A lower bound worked in full for H₂AlF with Al–F at 2.8 Å, (4e, 4o)

The model geometry is planar C2v, with these bond lengths in Å: Al–F 1.67; each Al–H 1.58. Angle: H1–Al–H2 126°. From there Al–F is set to 2.8 Å, the pieces moving rigidly. H is the Coulomb Hamiltonian of 4 electrons in the 4 natural orbitals of a ¹A₁ CASSCF/cc-pVDZ solution, with 10 inner orbitals (6 a₁, 1 b₁, 3 b₂) kept full.

Orbitals (C2v labels; main atomic weights; outer means beyond the valence shells):
1 (b₁): F 2pπ
2 (a₁): σ(Al–F); F 2p 78%, Al 3p 14%
3 (a₁): σ*(Al–F); Al 3p 43%, F 2p 19%, non-valence 16%
4 (b₁): outer F p

With E_pq = Σ_σ a†_pσ a_qσ, and leaving out the constant energy of the nuclei and inner orbitals, H = Σ h_pq E_pq + ½ Σ (pq|rs)(E_pq E_rs − δ_qr E_ps). The integrals below, rounded to whole millihartrees (mEh), define this finite model, whose lower bounds say nothing about the continuum. Those not related to them by permutation symmetry are zero.
h₁₁ = −2660, h₂₂ = −2376, h₃₃ = −1577, h₄₄ = −954, h₁₄ = 572, h₂₃ = 768
(11|11) = 872, (22|22) = 647, (33|33) = 483, (44|44) = 594, (11|22) = 666, (11|33) = 515, (11|44) = 694, (22|33) = 521, (22|44) = 554, (33|44) = 449
(12|12) = 35, (13|13) = 18, (14|14) = 176, (23|23) = 198, (24|24) = 18, (34|34) = 19
(11|14) = −246, (11|23) = −273, (12|13) = −21, (12|24) = −7, (12|34) = 20, (13|24) = 14, (13|34) = −11, (14|22) = −164, (14|23) = 132, (14|33) = −126, (14|44) = −177, (22|23) = −221, (23|33) = −123, (23|44) = −196, (24|34) = −4

Enclose its lowest singlet energy E by a trial state and a certificate short enough to check.

Energy bounds are rounded outwards (lower ones down, upper ones up), and floors on eigenvalues and the certificate's constant are rounded down. Gaps come from the printed energies.

The determinant Φ with occupations |2200⟩ has E₀ = 2h₁₁ + 2h₂₂ + (11|11) + (22|22) + 4(11|22) − 2(12|12) = −5959. These orthogonal functions have its spin:
E₃₂²Φ/2, with coupling to Φ (23|23) = 198, lies −2h₂₂ + 2h₃₃ − (22|22) + (33|33) − 4(11|22) + 4(11|33) + 2(12|12) − 2(13|13) = 864 above it
E₃₂E₄₁Φ, with squared norm 4 and coupling to Φ −2(13|24) + 4(14|23) = 500
E₄₁²Φ/2, with coupling to Φ (14|14) = 176
E₃₁²E₄₂²Φ/4, with coupling to Φ 0
On Φ and these, H − E₀ has the lower triangle [0; 198, 864; 500, 488, 8480; 176, 0, 488, 2720; 0, 176, 500, 198, 3732]. The coefficients 1, −0.19, −0.04, −0.06, 0.02 give E ≤ −5959 − 73.1696/1.0465 ≤ −6028.91. Full CI, which is numerically exact, gives E ≤ −6030.845, so the correlation energy E₀ − E is 71.845 mEh.

On 4 electrons, H is a sum over pairs of K = (h + h′)/3 + v, where h and h′ act on the pair's two electrons and v is their repulsion. A singlet has on average 3 singlet and 3 triplet pairs. Each costs at least K's lowest eigenvalue for its spin (the D condition). The normalized pair 11 has 2×(−2660)/3 + 872 = −901.3, and 12 has (−2660 − 2376)/3 + 666 ± 35. Here are K's blocks, as rounded lower triangles, each with a floor on its eigenvalues that was proved by exact elimination.
Singlet 11, 14, 22, 23, 33, 44: [−901.3; −78.3, −334.7; 35.0, −9.9, −937.0; −29.7, 34.0, 49.5, −598.7; 18.0, −15.6, 198.0, 188.1, −568.3; 176.0, 19.3, 18.0, −5.7, 19.0, −42.0] ≥ −1030.6
Singlet 12, 13, 24, 34: [−977.7; −38.0, −879.3; 19.7, 152.0, −538.0; 146.0, 53.7, 56.0, −375.7] ≥ −1035.4
Triplet 12, 13, 24, 34: [−1047.7; 4.0, −915.3; −33.7, −112.0, −574.0; −118.0, −75.7, 64.0, −413.7] ≥ −1071.6
Triplet 14, 23: [−686.7; 6.0, −994.7] ≥ −994.9
So E ≥ −3×1035.4 − 3×1071.6 = −6321.0, a gap of 404% of the correlation energy.

Holes give the Q condition. The full shell has the Fock elements F₁₁ = −2660 + 872 + 2×666 − 35 + 2×515 − 18 + 2×694 − 176 = 1733, F₂₂ = −2376 + 647 + 2×666 − 35 + 2×521 − 198 + 2×554 − 18 = 1502, F₃₃ = −1577 + 483 + 2×515 − 18 + 2×521 − 198 + 2×449 − 19 = 1641, F₄₄ = −954 + 594 + 2×694 − 176 + 2×554 − 18 + 2×449 − 19 = 2821, F₁₄ = −413 and F₂₃ = −489, and the energy tr(h + F) = 130. Its 4 holes have −F for h and the same repulsion, and form 3 singlet and 3 triplet pairs.
Singlet 11, 14, 22, 23, 33, 44: [−283.3; −153.2, −648.0; 35.0, −9.9, −354.3; −29.7, 34.0, −82.0, −328.7; 18.0, −15.6, 198.0, 56.6, −611.0; 176.0, −55.6, 18.0, −5.7, 19.0, −1286.7] ≥ −1318.4
Singlet 12, 13, 24, 34: [−377.3; −131.0, −591.7; −33.3, 152.0, −869.0; 146.0, 0.7, −37.0, −1019.3] ≥ −1062.9
Triplet 12, 13, 24, 34: [−447.3; −89.0, −627.7; 19.3, −112.0, −905.0; −118.0, −22.7, −29.0, −1057.3] ≥ −1090.1
Triplet 14, 23: [−1000.0; 6.0, −724.7] ≥ −1000.2
So E ≥ 130 − 3×1318.4 − 3×1090.1 = −7095.5, a gap of 1482%.

Subtracting squares first does better. Let γ_pq = ⟨E_pq⟩ and Γ_pq,rs = Σ_στ ⟨a†_pσ a†_qτ a_sτ a_rσ⟩ = Γ_qp,sr = Γ_rs,pq in a real state, so that ⟨H⟩ = Σ h_pq γ_pq + ½ Σ (pr|qs) Γ_pq,rs. ‖B‖² is ⟨B†B⟩ summed over any spin components, P†_pq = a†_p↑a†_q↓ + a†_q↑a†_p↓ (one term if p = q), and σ_pq = a†_p σ a_q with Pauli's matrices.
s₁ = ‖E₁₄ + 0.41E₂₃ + 0.2E₃₂ + 0.11E₄₁‖² = 0.0121γ₁₁ + 0.04γ₂₂ + 0.1681γ₃₃ + γ₄₄ + 1.0121Γ₁₄,₄₁ + 0.2081Γ₂₃,₃₂ + 0.22Γ₁₁,₄₄ + 0.4902Γ₁₂,₄₃ + 0.864Γ₁₃,₄₂ + 0.164Γ₂₂,₃₃
s₂ = ‖P†₁₁ + 0.24P†₂₂ + 0.08P†₄₄ + 0.07P†₃₃‖² = 1.0689 − γ₁₁ − 0.0576γ₂₂ − 0.0049γ₃₃ − 0.0064γ₄₄ + 0.5Γ₁₁,₁₁ + 0.0288Γ₂₂,₂₂ + 0.00245Γ₃₃,₃₃ + 0.0032Γ₄₄,₄₄ + 0.24Γ₁₁,₂₂ + 0.07Γ₁₁,₃₃ + 0.08Γ₁₁,₄₄ + 0.0168Γ₂₂,₃₃ + 0.0192Γ₂₂,₄₄ + 0.0056Γ₃₃,₄₄
s₃ = ‖P†₁₂ − 0.61P†₁₃ + 0.08P†₃₄‖² = 2.757 − 1.3721γ₁₁ − γ₂₂ − 0.3785γ₃₃ − 0.0064γ₄₄ + 0.0976γ₁₄ + 1.22γ₂₃ + Γ₁₂,₁₂ + Γ₁₂,₂₁ + 0.3721Γ₁₃,₁₃ + 0.3721Γ₁₃,₃₁ + 0.0064Γ₃₄,₃₄ + 0.0064Γ₃₄,₄₃ − 1.22Γ₁₂,₁₃ − 1.22Γ₁₂,₃₁ + 0.16Γ₁₂,₃₄ + 0.16Γ₁₂,₄₃ − 0.0976Γ₁₃,₃₄ − 0.0976Γ₁₃,₄₃
s₄ = ‖P†₂₂ − 0.26P†₁₁ + 0.24P†₃₃‖² = 1.1252 − 0.0676γ₁₁ − γ₂₂ − 0.0576γ₃₃ + 0.0338Γ₁₁,₁₁ + 0.5Γ₂₂,₂₂ + 0.0288Γ₃₃,₃₃ − 0.26Γ₁₁,₂₂ − 0.0624Γ₁₁,₃₃ + 0.24Γ₂₂,₃₃
s₅ = ‖P†₂₃ − 0.17P†₁₁ + 0.05P†₃₃‖² = 2.0314 − 0.0289γ₁₁ − γ₂₂ − 1.0025γ₃₃ − 0.1γ₂₃ + 0.01445Γ₁₁,₁₁ + Γ₂₃,₂₃ + Γ₂₃,₃₂ + 0.00125Γ₃₃,₃₃ − 0.34Γ₁₁,₂₃ − 0.0085Γ₁₁,₃₃ + 0.1Γ₂₃,₃₃
s₆ = ‖σ₁₄ + 0.39σ₁₁ − 0.06σ₄₁‖² = 0.4671γ₁₁ + 3γ₄₄ + 2.34γ₁₄ − 0.4563Γ₁₁,₁₁ − 2.0072Γ₁₄,₁₄ − 1.0036Γ₁₄,₄₁ − 2.1996Γ₁₁,₁₄ + 0.36Γ₁₁,₄₄
s₇ = ‖P†₁₃ + 0.6P†₁₂ + 0.07P†₃₄‖² = 2.7298 − 1.36γ₁₁ − 0.36γ₂₂ − 1.0049γ₃₃ − 0.0049γ₄₄ − 0.14γ₁₄ − 1.2γ₂₃ + 0.36Γ₁₂,₁₂ + 0.36Γ₁₂,₂₁ + Γ₁₃,₁₃ + Γ₁₃,₃₁ + 0.0049Γ₃₄,₃₄ + 0.0049Γ₃₄,₄₃ + 1.2Γ₁₂,₁₃ + 1.2Γ₁₂,₃₁ + 0.084Γ₁₂,₃₄ + 0.084Γ₁₂,₄₃ + 0.14Γ₁₃,₃₄ + 0.14Γ₁₃,₄₃

In ⟨H⟩ − 440s₁ − 255s₂ − 53.5s₃ − 111.6s₄ − 121.5s₅ − 65s₆ − 17s₇, these coefficients change:
constant: −1.0689×255 − 2.757×53.5 − 1.1252×111.6 − 2.0314×121.5 − 2.7298×17 ≥ −838.87
γ₁₁: −2660 − 0.0121×440 + 255 + 1.3721×53.5 + 0.0676×111.6 + 0.0289×121.5 − 0.4671×65 + 1.36×17 ≈ −2333.1
γ₂₂: −2376 − 0.04×440 + 0.0576×255 + 53.5 + 111.6 + 121.5 + 0.36×17 ≈ −2086.19
γ₃₃: −1577 − 0.1681×440 + 0.0049×255 + 0.3785×53.5 + 0.0576×111.6 + 1.0025×121.5 + 1.0049×17 ≈ −1484.15
γ₄₄: −954 − 440 + 0.0064×255 + 0.0064×53.5 − 3×65 + 0.0049×17 ≈ −1586.94
γ₁₄: 1144 − 0.0976×53.5 − 2.34×65 + 0.14×17 ≈ 989.06
γ₂₃: 1536 − 1.22×53.5 + 0.1×121.5 + 1.2×17 = 1503.28
Γ₁₁,₁₁: 436 − 0.5×255 − 0.0338×111.6 − 0.01445×121.5 + 0.4563×65 ≈ 332.63
Γ₁₂,₁₂: 666 − 53.5 − 0.36×17 = 606.38
Γ₁₂,₂₁: 35 − 53.5 − 0.36×17 = −24.62
Γ₁₃,₁₃: 515 − 0.3721×53.5 − 17 ≈ 478.09
Γ₁₃,₃₁: 18 − 0.3721×53.5 − 17 ≈ −18.91
Γ₁₄,₁₄: 694 + 2.0072×65 ≈ 824.47
Γ₁₄,₄₁: 176 − 1.0121×440 + 1.0036×65 = −204.09
Γ₂₂,₂₂: 323.5 − 0.0288×255 − 0.5×111.6 ≈ 260.36
Γ₂₃,₂₃: 521 − 121.5 = 399.5
Γ₂₃,₃₂: 198 − 0.2081×440 − 121.5 ≈ −15.06
Γ₃₃,₃₃: 241.5 − 0.00245×255 − 0.0288×111.6 − 0.00125×121.5 ≈ 237.51
Γ₃₄,₃₄: 449 − 0.0064×53.5 − 0.0049×17 ≈ 448.57
Γ₃₄,₄₃: 19 − 0.0064×53.5 − 0.0049×17 ≈ 18.57
Γ₄₄,₄₄: 297 − 0.0032×255 ≈ 296.18
Γ₁₁,₁₄: −492 + 2.1996×65 ≈ −349.03
Γ₁₁,₂₂: 35 − 0.24×255 + 0.26×111.6 ≈ 2.82
Γ₁₁,₂₃: −42 + 0.34×121.5 = −0.69
Γ₁₁,₃₃: 18 − 0.07×255 + 0.0624×111.6 + 0.0085×121.5 ≈ 8.15
Γ₁₁,₄₄: 176 − 0.22×440 − 0.08×255 − 0.36×65 = 35.4
Γ₁₂,₁₃: −546 + 1.22×53.5 − 1.2×17 = −501.13
Γ₁₂,₃₁: −42 + 1.22×53.5 − 1.2×17 = 2.87
Γ₁₂,₃₄: 28 − 0.16×53.5 − 0.084×17 ≈ 18.01
Γ₁₂,₄₃: 264 − 0.4902×440 − 0.16×53.5 − 0.084×17 ≈ 38.32
Γ₁₃,₃₄: −22 + 0.0976×53.5 − 0.14×17 ≈ −19.16
Γ₁₃,₄₂: 264 − 0.864×440 = −116.16
Γ₁₃,₄₃: −252 + 0.0976×53.5 − 0.14×17 ≈ −249.16
Γ₂₂,₃₃: 198 − 0.164×440 − 0.0168×255 − 0.24×111.6 ≈ 94.77
Γ₂₂,₄₄: 18 − 0.0192×255 ≈ 13.1
Γ₂₃,₃₃: −246 − 0.1×121.5 = −258.15
Γ₃₃,₄₄: 19 − 0.0056×255 ≈ 17.57
Sharing each, unrounded, among its equal moments gives new integrals, and a new K.
Singlet 11, 14, 22, 23, 33, 44: [−890.14; −13.68, −686.30; 2.82, −9.90, −870.08; −0.49, 34.00, 41.79, −805.68; 8.15, −15.56, 94.77, 171.79, −514.41; 35.40, −17.19, 13.10, −5.66, 17.57, −465.59] ≥ −894.27
Singlet 12, 13, 24, 34: [−891.34; 1.42, −813.23; −6.16, −38.08, −652.38; 28.17, 30.68, 50.55, −556.55] ≥ −894.28
Triplet 12, 13, 24, 34: [−842.10; −1.45, −775.42; −7.84, 78.08, −688.38; −10.16, −49.84, 58.55, −593.70] ≥ −842.75
Triplet 14, 23: [−278.12; 6.00, −775.55] ≥ −775.63
So E ≥ −838.87 − 3×894.28 − 3×842.75 = −6049.96, a gap of 27%, and with the short trial state −6049.96 ≤ E ≤ −6028.91.

What each square buys, with the weights optimized afresh each time:
square | E ≥ with those up to it | E ≥ with all but it
s₁ | −6201.9 | −6192.0
s₂ | −6165.5 | −6171.2
s₃ | −6129.9 | −6099.3
s₄ | −6116.2 | −6097.5
s₅ | −6108.4 | −6116.2
s₆ | −6054.6 | −6092.6
s₇ | −6049.5 | −6054.6

A semidefinite program over all squares of aa, a†a† and a†a (DQG) certifies −6032.533 (a gap of 2.3%, in 0.05 s). Adding T1 and T2′, the sums of two squares of cubic operators whose three-electron terms cancel, gives −6030.855 (a gap of 0.014%, in 0.1 s).